Weighted clusters for the spin-3/2 bilinear-biquadratic model on the bond-decorated hyperoctagon lattice, b = −1

Spins 3/2 sit on the infinite hyperoctagon lattice with an extra site on every bond. Its 3D cell has ten sites (A1 to A4, B1 to B6), and B5(0,1,0) is B5 shifted by (0,1,0) cells. Each cell's twelve bonds are equivalent, with J = 1: A1–B1, A1–B5(0,1,0), A1–B6, A2–B1, A2–B2, A2–B3, A3–B2, A3–B4, A3–B5, A4–B3, A4–B4(−1,0,0), A4–B6(0,0,1).
H = Σ J [Sᵢ·Sⱼ + b (Sᵢ·Sⱼ)²] counts each bond once, with b = −1 and ħ = 1. Bound the ground-state energy per site, e.

Bounds are rounded outwards (lower ones down, upper ones up), and a tiny safety margin can shift even round values. Unless stated otherwise, gaps and percentages come from the printed numbers.

Let c be the mean of ⟨S·S⟩ over the bonds and q that of ⟨(S·S)²⟩ over the bonds. Then e = 1.2 c − 1.2 q. One bond has S·S = −15/4, −11/4, −3/4, 9/4 at total spin 0, 1, 2, 3, with levels −17.8125, −10.3125, −1.3125, −2.8125. Term by term, e ≥ −(6/5) × 17.8125 = −21.3750.

Any state bounds e from above. These repeat a unit along the given cell vectors, perhaps with commuting or disjoint gates on top, so that interval arithmetic can evaluate them on the infinite lattice.
optimized unit | repeated by | e ≤
ten unentangled spins | (1,0,0) (0,1,0) (0,0,1) | −11.475 + 10⁻⁶
two 8-site and one 4-site cluster | (1,1,2) (1,0,0) (0,1,0) | −13.0717
two 8-site and one 4-site cluster joined by six 2-site gates | (1,1,2) (1,0,0) (0,1,0) | −13.5058

For Anderson's cluster bound, spread one cell's total couplings, 12 for c and −12 for q, over the matching terms in a cluster, to make an operator W. Averaged over its symmetry copies, ⟨W⟩ = 10e in the ground state, so e ≥ λ/10 for its lowest eigenvalue λ. The weights can be tuned, and other terms added with weights that cancel over equivalent places, since neither changes that average. These are four of 10 clusters tried with tuned weights, each the best trade-off of bound and simplicity in its size range:
I, A1 with its three neighbours: A1, B1, B6, B5(0,1,0)
II, A1 with its three neighbours and one further site: A1, B1, A2, B6, B5(0,1,0)
III, A1 with its three neighbours and two further sites: A1, B1, B6, B5(0,1,0), A3(0,1,0), A4(0,0,−1)
IV, B1 with its two neighbours and four further sites: B1, A1, A2, B2, B3, B6, B5(0,1,0)

The table has certified lower bounds on e, with the number of free weights in brackets. The gap is from a row's best bound to the best trial state's energy, relative to 7.8808, that state's depth below the infinite-temperature energy −5.625.
cluster | sites | bonds | equal weights | tuned weights | added pair terms | added four-site terms | gap | seconds
I | 4 | 3 | −14.2177 | none free | none free | none free | 9.0% | <0.1
II | 5 | 4 | −15.0963 | −14.2074 (4) | −14.2005 (6) | −14.1999 (7) | 8.8% | 0.2
III | 6 | 5 | −15.7908 | −14.2040 (4) | −14.1671 (8) | −14.1633 (14) | 8.3% | 1
IV | 7 | 6 | −14.0704 | −13.9812 (2) | −13.8777 (4) | not run | 4.7% | 2
On IV, tuned weights close 16% of the gap from −14.0704 and added pair terms 18%.

Number the sites of IV from 1 to 7. Each row's terms share its weight evenly.
for | terms | equal weight | mean in a ground state of that W | tuned weight
c | 1–2, 1–3 | 4 | −2.345 | 7.1
c | 2–6, 2–7, 3–4, 3–5 | 8 | −2.733 | 4.9
q | 1–2, 1–3 | −4 | 8.348 | −4.6
q | 2–6, 2–7, 3–4, 3–5 | −8 | 9.509 | −7.4
Equal weights let q be 8.348 on 1–2 but 9.509 on the equivalent 2–6. Tuning gives these two terms the weights −2.3 and −1.9, and both means become 9.057 in a mixture of the tuned W's lowest states. For total Sᶻ = 5/2, 7/2, 9/2, 11/2, 13/2, W's lowest levels are −139.8121, −139.8121, −139.8121, −115.4313, −96.5280, and no other sector goes below the least of them. With these rounded weights, interval Cholesky factorization proves W ≥ −139.8121, so e ≥ −13.9813. The table's −13.9812 comes from a separate certificate, with the weights tuned to seven decimals.

That optimum still tells apart operators that the lattice makes equivalent. Added terms equalize the sets (a) and (b) in turn.
set | added terms | mean just before its turn | weight
(a) | S·S on 1–4, 1–5, 1–6, 1–7 | 1.982 | −6.6
(a) | S·S on 4–5, 6–7 | 2.138 | 6.6
(b) | (S·S)² on 1–4, 1–5, 1–6, 1–7 | 4.998 | −1.4
(b) | (S·S)² on 4–5, 6–7 | 5.316 | 1.4
The four earlier weights are now 3.3, 8.7, −6.1, −5.9. With this rounding, W ≥ −138.7827, so e ≥ −13.8783, a gain of 0.103. With unrounded weights, the two steps bring 91% and 9% of the gain. The table's −13.8777 comes from a separate certificate, with the weights tuned to seven decimals.

The best lower bound is the table's entry for IV with added pair terms, whose certificate isn't printed. So −13.8777 ≤ e ≤ −13.5058, which is 2.0308 to 2.4027 below the unentangled state's −11.475. Diagonalizing 10 sites with periods (1,0,0) (0,1,0) (0,0,1) gives an uncertified −13.7567.
uncertified mean | optimum of cluster IV | best trial state | difference × coefficient in e
c | −2.5688 | −2.5136 | 0.0662
q | 8.9959 | 8.7413 | 0.3055
The last column adds up to 0.3717, which differs from cluster IV's gap of 0.3719 owing to rounding.

Retuning cluster III, without added terms, at other values of b gives these bounds, beside its uncertified means:
b | e ≥ | c | q
−1.75 | −22.5028 | −2.59 | 9.24
−1.5 | −19.7327 | −2.60 | 9.23
−1.25 | −16.9660 | −2.62 | 9.22
−0.75 | −11.4492 | −2.67 | 9.17
−0.5 | −8.7056 | −2.70 | 9.12
0 | −3.3001 | −2.75 | 8.81
Used as a trial state at another b, the original ground state has energy e + (1.2 q)(b + 1), which can't be below that row's bound. Since e ≤ −13.5058, b = 0 gives q ≥ (−3.3001 + 13.5058)/1.2 ≥ 8.504 and b = −1.75 gives q ≤ (−22.5028 + 13.5058)/(−0.9) ≤ 9.997.